Ising model on the Shastry–Sutherland lattice, with J₁, J₂, J₄, J₅, J₆ and h

The infinite Shastry–Sutherland lattice has sites (1,−2), (−2,−1), (2,1), (−1,2), repeated with periods (6,0) and (0,6), with metric R² = x² + y². Each site has a spin σ = ±1, and H = Σ J σᵢσⱼ − Σ h σᵢ, counting each pair once, with couplings labelled by symmetry class.

class | R² | example | pairs per site
1 | 8 | (4,−1) to (2,1) | 1/2
2 | 10 | (2,1) to (−1,2) | 2
4 | 32 | (1,−2) to (5,2) | 1/2
5 | 34 | (1,−2) to (−4,1) | 2
6 | 36 | (−4,1) to (2,1) | 2

Bound the ground-state energy per site, E₀, for (J₁, J₂, J₄, J₅, J₆, h) = (6, 5, −1, −1, −1, 6), (−10, −2, 6, 3, 8, 30), (6, 3, −2, 1, 1, 6), (5, −1, 2, 1, 1, 12) and (4, 2, −1, 1, 1, 7).

With spatial averages M = ⟨σ⟩ and C = ⟨σᵢσⱼ⟩, the energy per site is E = (1/2)J₁C₁ + 2J₂C₂ + (1/2)J₄C₄ + 2J₅C₅ + 2J₆C₆ − hM. An inequality that holds in every state of a small cluster can be averaged over all the cluster's symmetry images. That makes it a linear constraint on these moments in any configuration, periodic or not. Below, a, b, c, … are the values on a cluster's sites, in order, and brackets give the classes of their pairs. Each step adds a constraint that the last optimum violates, and minimizes E again. The steps were picked from a wider search, with the final certificate known.

For (6, 5, −1, −1, −1, 6), E = −6M + 3C₁ + 10C₂ − (1/2)C₄ − 2C₅ − 2C₆. Term by term, E ≥ −47/2 at the moments (M, C₁, C₂, C₄, C₅, C₆) = (1, −1, −1, 1, 1, 1).
On the pair a (2,1), b (−1,2) [in class 2], L₁ = ⟨(1−a)(1−b)⟩ = 1 − 2M + C₂ ≥ 0. It was −2 at the last optimum; now linear programming gives E ≥ −35/2 at (0, −1, −1, 1, 1, 1).
On the triangle a (2,1), b (−1,2), c (1,4) [bc in class 1; ab, ac in 2], ⟨(a+b+c)²⟩ = 3 + 2C₁ + 4C₂ ≥ 1, as the sum is odd, so L₂ = 1 + C₁ + 2C₂ ≥ 0. It was −2; now E ≥ −23/2 at (0, 1, −1, 1, 1, 1).
On (−4,1), (2,1), (1,4) [bc in 2; ac in 5; ab in 6], (b+c−a)² ≥ 1 gives L₃ = 1 + C₂ − C₅ − C₆ ≥ 0. It was −2; now E ≥ −17/2 at (1/2, −1, 0, 1, 1, 0).
On (4,−1), (2,1) [in class 1], L₄ = ⟨(1−a)(1−b)⟩ = 1 − 2M + C₁ ≥ 0. It was −1; now E ≥ −49/6 at (1/3, −1/3, −1/3, 1, 1, −1/3).
The certificate is E + 49/6 = (8/3)L₁ + (8/3)L₂ + 2L₃ + (1/3)L₄ + (1/2)(1 − C₄), in which no term is negative. From above, a search of periodic cells suggests σ = −1 only where y ≡ 1, 5 mod 9 (12-site cell). Per cell 4 of 6, 16 of 24, 0 of 6, 8 of 24 and 8 of 24 pairs are antiparallel, and the moments are (1/3, −1/3, −1/3, 1, 1/3, 1/3), so E₀ = −49/6.
Relative to the ordering energy (a uniformly random configuration’s energy minus this one’s), 49/6, the gap went 188%, 114%, 41%, 4.1%, 0, and dropping one constraint reopens it to 65% (L₁), 65% (L₂), 41% (L₃) or 4.1% (L₄). The simpler choice of σ = −1 only where x ≡ 1 mod 2 (4-site cell) has moments (0, 1, −1, 1, −1, 1), so the certificate's nonzero term is L₄ = 2, and it lies (1/3)·2 = 2/3 above the lower bound.

For (−10, −2, 6, 3, 8, 30), E = −30M − 5C₁ − 4C₂ + 3C₄ + 6C₅ + 16C₆. With L₁ to L₄, E ≥ −64 at (1, 1, 1, −1, −1, −1).
On (−4,1), (2,1) [in class 6], L₅ = ⟨(1−a)(1−b)⟩ = 1 − 2M + C₆ ≥ 0. It was −2; now E ≥ −34 at (0, 1, 1, −1, −1, −1).
On (4,−1), (2,1), (−1,2) [ab in 1; bc in 2; ac in 5], (a−b+c)² ≥ 1 gives L₆ = 1 − C₁ − C₂ + C₅ ≥ 0. It was −2; now E ≥ −26 at (0, 1, −1, −1, −1, −1).
On (1,−2), (−4,1), (1,4) [ab, bc in 5; ac in 6], (a+b+c)² ≥ 1 gives L₇ = 1 + 2C₅ + C₆ ≥ 0. It was −2; now E ≥ −24 at (1/3, 1, −1/3, −1, −1/3, −1/3).
On (1,−2), (5,2) [in class 4], L₈ = ⟨(1−a)(1−b)⟩ = 1 − 2M + C₄ ≥ 0. It was −2/3, but (0, 1, 0, −1, 0, −1) still reaches −24.
On a (−2,−1), b (−4,1), c (2,1), d (2,−5) [ab in 1; da in 4; bc, cd in 6], one of a = b, b ≠ c, c ≠ d, d ≠ a must fail. Their failure rates obey (1 − C₁)/2 + 2(1 + C₆)/2 + (1 + C₄)/2 ≥ 1, or L₉ = 2 − C₁ + C₄ + 2C₆ ≥ 0. It was −2; now E ≥ −22 at (1/3, 1, −1/3, −1/3, −1/3, −1/3).
On a (1,−2), b (−4,1), c (2,1), d (1,4) [ac, cd in 2; ab, bd in 5; ad, bc in 6], ⟨(a+b+c+d−1)²⟩ = 5 − 8M + 4C₂ + 4C₅ + 4C₆ ≥ 1, so L₁₀ = 1 − 2M + C₂ + C₅ + C₆ ≥ 0. It was −2/3, but (1/4, 1/2, 1/4, −1/2, −1/4, −1/2) still reaches −22.
On a (1,−2), b (2,1), c (−1,2), d (5,2), e (1,4), add these lines, whose means follow the arrows:
  2b − (c + e) − 2(a + d) → −4M
  −2ce → −2C₁
  −(bc + be) − 2(ab + bd) → −6C₂
  2ad → 2C₄
  2(ae + cd) → 4C₆
Over 2⁵ states the least sum is −6, so L₁₁ = 3 − 2M − C₁ − 3C₂ + C₄ + 2C₆ ≥ 0. It was −1/4; now E ≥ −152/7 at (2/7, 5/7, 1/7, −3/7, −1/7, −3/7).
On (4,−1), (2,1), (−2,5) [ab in 1; bc in 4; ac in a further class 9′, with R² = 72], (b+c−a)² ≥ 1 gives 1 − C₁ + C₄ − C₉′ ≥ 0. On a (−5,−2), b (1,−2), c (−4,1), d (1,4) [ac in 2; bc, cd in 5; ab, bd in 6; ad in 9′], ⟨(a+b+c+d−1)²⟩ = 5 − 8M + 2C₂ + 4C₅ + 4C₆ + 2C₉′ ≥ 1, so 2 − 4M + C₂ + 2C₅ + 2C₆ + C₉′ ≥ 0. Adding these two cancels C₉′ and leaves L₁₂ = 3 − 4M − C₁ + C₂ + C₄ + 2C₅ + 2C₆ ≥ 0. It was −2/7; now E ≥ −64/3 at (1/3, 1/3, 1/3, −1/3, −1/3, −1/3).
On a (1,−2), b (−2,−1), c (4,−1), d (2,1), e (−1,2), f (5,2), g (1,4), add:
  d − (a + b + c + f + g) → −4M
  −(cd + eg) → −2C₁
  −(ad + be + de + df + dg) → −5C₂
  af → C₄
  bg + cg → 2C₅
  ag + bc + ef → 3C₆
Over 2⁷ states the least sum is −5, so L₁₃ = 5 − 4M − 2C₁ − 5C₂ + C₄ + 2C₅ + 3C₆ ≥ 0. It was −2/3; now E ≥ −190/9 at (1/3, 1, 1/9, −1/3, 1/9, −1/3).
The certificate is E + 190/9 = (82/9)L₅ + (2/9)L₆ + (1/9)L₈ + (16/9)L₁₂ + (10/9)L₁₃ + (7/9)(1 − C₁). Take σ = −1 only at (−2,−7), (−4,−5), (−1,−4), (1,−2), (4,−1), (2,1), (−7,2), (−5,4), (10,5), (8,7), (5,8), (7,10), with periods (18,0), (0,18) (36-site cell). Per cell 0 of 18, 32 of 72, 12 of 18, 32 of 72 and 48 of 72 pairs are antiparallel, which matches the optimum, so E₀ = −190/9.
Relative to the ordering energy, 190/9, the gap went 203%, 61%, 23%, 14%, 14%, 4.2%, 4.2%, 2.9%, 1.1%, 0, and dropping one constraint reopens it to 28% (L₅), 0.42% (L₆), 0.42% (L₈), 2.0% (L₁₂) or 1.1% (L₁₃). For general couplings the multipliers are (15h − 4J₂ − 15J₄ − 4J₅ − 24J₆)/18 on L₅, (14J₅ + 6h − 4J₂ − 6J₄ − 24J₆)/9 on L₆, (3J₄ + 6h − 4J₂ − 4J₅ − 24J₆)/18 on L₈, (8J₂ + 3J₄ + 8J₅ + 12J₆ − 3h)/18 on L₁₂, (3J₄ + 12J₆ − 4J₂ − 4J₅ − 3h)/18 on L₁₃ and (8J₂ + 3J₄ + 12J₆ − 9J₁ − 28J₅ − 3h)/18 on (1 − C₁). Varying h alone, the proof holds for 89/3 ≤ h ≤ 104/3.

For (6, 3, −2, 1, 1, 6), E = −6M + 3C₁ + 6C₂ − C₄ + 2C₅ + 2C₆. With L₁ to L₁₃, E ≥ −6 at (1/3, −1/3, −1/3, 1, −1, 1).
On (4,−1), (−1,2), (1,4) [bc in 1; ab, ac in 5], (a+b+c)² ≥ 1 gives L₁₄ = 1 + C₁ + 2C₅ ≥ 0. It was −4/3, but (1/3, −1/3, −1/3, 1, −1/3, 1/3) still reaches −6.
On a (4,−1), b (2,1), c (−1,2), d (1,4) [ab, cd in 1; bc, bd in 2; ac, ad in 5], ⟨(a+b+c+d−1)²⟩ = 5 − 8M + 4C₁ + 4C₂ + 4C₅ ≥ 1, so L₁₅ = 1 − 2M + C₁ + C₂ + C₅ ≥ 0. It was −2/3, but (1/3, −1/3, −1/3, 1, 1/3, −1/3) still reaches −6.
On (1,−2), (−1,2), (5,2) [ab in a further class 3, with R² = 20; ac in 4; bc in 6], (b+c−a)² ≥ 1 gives 1 − C₄ + C₆ − C₃ ≥ 0. On a (1,−2), b (4,−1), c (2,1), d (−1,2), e (1,4) [bc, de in 1; ab, ac, cd, ce in 2; ad in 3; bd, be in 5; ae in 6], ⟨(a+b+2c+d+e−1)²⟩ = 9 − 12M + 6C₁ + 14C₂ + 4C₅ + 2C₆ + 2C₃ ≥ 1, so 4 − 6M + 3C₁ + 7C₂ + 2C₅ + C₆ + C₃ ≥ 0. Adding these two cancels C₃ and leaves L₁₆ = 5 − 6M + 3C₁ + 7C₂ − C₄ + 2C₅ + 2C₆ ≥ 0. It was −4/3; now E ≥ −36/7 at (0, −1, 1/7, 1, 0, −1).
On the sites of L₁₃, add:
  −(a + b + c + d + e + g) → −6M
  cd + eg → 2C₁
  ab + ac + ad + be + de + dg → 6C₂
  −2af → −2C₄
  bg + ce + cg → 3C₅
  2ef + ag + bc → 4C₆
  bd − ae → 0, in class 3
Over 2⁷ states the least sum is −5, so L₁₇ = 5 − 6M + 2C₁ + 6C₂ − 2C₄ + 3C₅ + 4C₆ ≥ 0. It was −15/7; now E ≥ −24/5 at (1/5, −3/5, −1/5, 1, 1/5, 0).
The certificate is E + 24/5 = (1/5)L₂ + (2/5)L₄ + (1/5)L₁₅ + (3/5)L₁₆ + (1/5)L₁₇. Take σ = −1 only at (1,−8), (7,−8), (−2,−7), (−7,−4), (5,−4), (1,−2), (10,−1), (−4,1), (2,1), (−7,2), (5,2), (13,4), (−2,5), (2,7), (8,7), (−2,11), with periods (18,−6), (6,18) (40-site cell). Per cell 16 of 20, 48 of 80, 0 of 20, 32 of 80 and 40 of 80 pairs are antiparallel, which matches the optimum, so E₀ = −24/5.
Relative to the ordering energy, 24/5, the gap went 25%, 25%, 25%, 7.1%, 0, and dropping one constraint reopens it to 1.2% (L₂), 5.4% (L₄), 1.2% (L₁₅), 4.2% (L₁₆) or 7.1% (L₁₇). For general couplings the multipliers are (7J₁ − 4J₂ + 4J₅ + 10J₆ − 7h)/10 on L₂, (4J₁ − 8J₂ − 12J₅ + 10J₆ + h)/10 on L₄, (J₁ − 2J₂ + 12J₅ − 5J₆ − h)/5 on L₁₅, (4J₂ + 2h − 2J₁ − 4J₅ − 5J₆)/5 on L₁₆, (J₁ − 2J₂ + 2J₅ + 5J₆ − h)/5 on L₁₇ and (−J₄ − 2J₆)/2 on (1 − C₄). Varying h alone, the proof holds for 9/2 ≤ h ≤ 44/7.

For (5, −1, 2, 1, 1, 12), E = −12M + (5/2)C₁ − 2C₂ + C₄ + 2C₅ + 2C₆. With L₁ to L₁₇, E ≥ −109/14 at (4/7, 1/7, 3/7, 1/7, −3/7, 1/7).
On (1,−2), (−4,1) [in class 5], L₁₈ = ⟨(1−a)(1−b)⟩ = 1 − 2M + C₅ ≥ 0. It was −4/7; now E ≥ −223/30 at (1/3, −1/3, 7/15, −1/3, −1/3, −1/3).
On (1,−2), (2,1), (5,2) [ab, bc in 2; ac in 4], (a−b+c)² ≥ 1 gives L₁₉ = 1 − 2C₂ + C₄ ≥ 0. It was −4/15; now E ≥ −43/6 at (1/3, −1/3, 5/9, 1/9, −1/3, −1/3).
On (1,−2), (2,1), (1,4) [ab, bc in 2; ac in 6], (a−b+c)² ≥ 1 gives L₂₀ = 1 − 2C₂ + C₆ ≥ 0. It was −4/9, but (1/3, −1/3, 1/3, −1/3, −1/3, −1/3) still reaches −43/6.
On a (1,−2), b (−2,−1), c (−4,1), d (1,4) [bc in 1; ab in 2; ac, bd, cd in 5; ad in 6], ⟨(a+b+c+d−1)²⟩ = 5 − 8M + 2C₁ + 2C₂ + 6C₅ + 2C₆ ≥ 1, so L₂₁ = 2 − 4M + C₁ + C₂ + 3C₅ + C₆ ≥ 0. It was −2/3; now E ≥ −99/14 at (3/7, −1/7, 3/7, −1/7, −1/7, −1/7).
On a (1,−2), b (−2,−1), c (4,−1), d (−4,1), e (−1,2), f (5,2), g (1,4), k (4,5), l (2,7), add:
  −(d + l) − 2(a + b + e + f + g + k) → −14M
  bd + kl → 2C₁
  −(ac + cf + de + gl) → −4C₂
  af → C₄
  ad + bg + dg + ek + el + fl → 6C₅
  ag + bc + ck + ef → 4C₆
  bk − dl → 0, in a further class 9, with R² = 72
Over 2⁹ states the least sum is −9, so L₂₂ = 9 − 14M + 2C₁ − 4C₂ + C₄ + 6C₅ + 4C₆ ≥ 0. It was −4/7; now E ≥ −7 at (1/2, 0, 1/2, 0, 0, 0).
The certificate is E + 7 = (9/4)L₄ + (3/2)L₅ + (1/8)L₈ + (5/4)L₁₈ + (3/4)L₁₉ + (1/8)L₂₂. Take σ = −1 only at (2,1), (5,2), (1,4), (4,5), with periods (12,0), (0,12) (16-site cell). Per cell 4 of 8, 8 of 32, 4 of 8, 16 of 32 and 16 of 32 pairs are antiparallel, which matches the optimum, so E₀ = −7.
Relative to the ordering energy, 7, the gap went 11%, 6.2%, 2.4%, 2.4%, 1.0%, 0, and dropping one constraint reopens it to 64% (L₄), 7.1% (L₅), 0.65% (L₈), 4.5% (L₁₈) or 1.0% (L₂₂). Dropping just L₁₉ costs nothing. As C₄ = −(1/2)L₄ − L₅ + (5/4)L₈ − (3/2)L₁₈ − (1/2)L₁₉ + (1/4)L₂₂, any configuration within ε of E₀ has −(6/5)ε ≤ C₄ ≤ 10ε.

For (4, 2, −1, 1, 1, 7), E = −7M + 2C₁ + 4C₂ − (1/2)C₄ + 2C₅ + 2C₆. With L₁ to L₂₂, E ≥ −17/4 at (3/8, −1/4, −1/4, 1/4, 1/4, −1/4).
On a (−4,1), b (2,1), c (−1,2), d (1,4) [cd in 1; ac, bc, bd in 2; ad in 5; ab in 6], ⟨(a+b+c+d−1)²⟩ = 5 − 8M + 2C₁ + 6C₂ + 2C₅ + 2C₆ ≥ 1, so L₂₃ = 2 − 4M + C₁ + 3C₂ + C₅ + C₆ ≥ 0. It was −1/2; now E ≥ −4 at (1/2, 0, 0, 1, 0, 0).
On a (−1,−4), b (1,−2), c (−2,−1), d (4,−1), e (2,1), f (−1,2), g (5,2), k (1,4), l (−2,5), m (4,5), add:
  −l − 2(a + b + c + e + g + m) − 3(d + k) − 5f → −24M
  3fk + ab + de → 5C₁
  2(ef + ek) + ac + bc + bd + be + cf + dg + eg + fl + gm + kl + km → 15C₂
  −el − 2bg → −3C₄
  2(df + fm) + ad + ck + dk → 7C₅
  3fg + 2bk + af + cd + cl + dm + lm → 10C₆
Over 2¹⁰ states the least sum is −14, so L₂₄ = 14 − 24M + 5C₁ + 15C₂ − 3C₄ + 7C₅ + 10C₆ ≥ 0. It was −1; now E ≥ −23/6 at (1/2, 0, 0, 2/3, 0, 0).
The certificate is E + 23/6 = (1/3)L₄ + (1/2)L₁₅ + (1/3)L₂₃ + (1/6)L₂₄. Take σ = −1 only at (1,−14), (4,−7), (5,−4), (1,−2), (−16,1), (2,1), (−13,2), (−1,2), (−2,5), (1,10), with periods (6,6), (18,−18) (24-site cell). Per cell 10 of 12, 24 of 48, 6 of 12, 24 of 48 and 40 of 48 pairs are antiparallel, and the moments are (1/6, −2/3, 0, 0, 0, −2/3), so E₀ = −23/6.
Relative to the ordering energy, 23/6, the gap went 11%, 4.3%, 0, and dropping one constraint reopens it to 6.2% (L₄), 2.4% (L₁₅), 5.2% (L₂₃) or 4.3% (L₂₄). The simpler choice of σ = −1 only at (7,−2), (−2,−1), (2,1), (−1,2), (4,5), (−4,7), with periods (12,0), (0,12) (16-site cell) has moments (1/4, −1/2, 0, 0, 0, −1/2), so the certificate's nonzero term is L₂₄ = 1/2, and it lies (1/6)·(1/2) = 1/12 above the lower bound.

The searches whose results were kept took 2 s.